Dicke model of 5 qubits with a direct dipole coupling

N = 5 qubits with Pauli matrices X, Y, Z couple to an untruncated mode through q = a + a† and y = ΣXᵢ/√N. In units of a's quantum,
H = a†a + ΣZᵢ + 0.6qy + 0.1y².
Enclose the ground energy E over all spin sectors, and ⟨q²⟩.

Bounds are rounded outwards (lower ones down, upper ones up), and product states' energies are rounded up. Gaps come from the printed numbers.

With |A|² = A†A, a†a = |a − a†|²/4 + q²/4 − 1/2, so the commuting coordinates x = (q, y) have the potential xᵀKx/4, with K = [1, 1.2; 1.2, 0.4]. The qubits' splitting is Δ = 2. If their total spin were an oscillator (Holstein–Primakoff), the squared frequencies would be the eigenvalues of diag(1, 2)(K + diag(0, 2)), so z² − 5.8z + 1.92 = 0 and z ≈ 0.352, 5.45. The unrounded roots estimate E as (Σ√z − 3)/2 − 5 ≈ −5.0362. A product state with ⟨X⟩ = 0, and each mode in its best Gaussian state, gives E ≤ −4.9000. Ritz's method on 486 permutation-symmetric states about it gives E ≤ −5.0346, a gain of C ≈ 0.135.

From below, subtract |A|²/4 for one operator A on each mode and each qubit, as if the ground state were a Gaussian in x.
For a: A = (a − a†) + 0.82q + 0.42y. Its commutator leaves (0.82 − 1)/2 = −0.09.
For a qubit: A = −icY + 1.42(X − y/√5) + (0.57q + 1.49y)/√5. Its own X has the weight 1.42 + (1.49 − 1.42)/5 = 1.434, so c = 2/1.434 ≈ 1.3947 makes the commutator supply Z. In the sum over the group, Σ(X − y/√N)² = N − y² and its cross terms cancel, so the group costs 5(c² + 1.42²)/4 ≤ 4.952.
Let W's rows be the linear forms in x that end each A. What is left of K is
K + diag(0, 1.42²) − WᵀW = [0.0027, 0.0063; 0.0063, 0.0199].
That is positive semidefinite, with the nonzero pivots 0.0027, 0.0052, so E ≥ −0.09 − 4.952 = −5.042.

With more digits, and with parts of W left out:
restriction | lower bound | gap/C | time
no x in the mode's A (adiabatic) | −5.404 | 2.7 | 10 ms
W diagonal | −5.683 | 4.8 | 10 ms
no q in the qubits' A | −5.293 | 1.9 | 10 ms
no y in the mode's A | −5.091 | 0.42 | 10 ms
no restriction | −5.0371 | 0.019 | 10 ms
The oscillator estimate lies inside the enclosure.

Re-optimized squares give H + 0.05q² ≥ −4.9685 and H − 0.01q² ≥ −5.0527. Subtracting E ≤ −5.0346 and dividing shows 1.322 ≤ ⟨q²⟩ ≤ 1.81 in the ground state, where a's vacuum has 1.

With one thing changed, and C taken afresh in each row:
change | product state's ⟨X⟩ | its energy | oscillator estimate | E | gap/C
mode–qubit couplings × 0.25 | 0 | −4.900000 | −4.911067 | [−4.910461, −4.910449] | 0.0011
× 0.5 | 0 | −4.900000 | −4.931577 | [−4.931479, −4.931396] | 0.0026
× 0.75 | 0 | −4.90000 | −4.96976 | [−4.97042, −4.96995] | 0.0067
× 1.5 | 0.729 | −5.262 | unstable | [−5.594, −5.446] | 0.80
× 2 | 0.93 | −7.619 | unstable | [−7.883, −7.653] | 6.8
each N × 4 | 0 | −19.90000 | −20.03616 | [−20.03640, −20.03574] | 0.0049
each N × 20 | 0 | −99.90000 | −100.03616 | [−100.03622, −100.03607] | 0.0011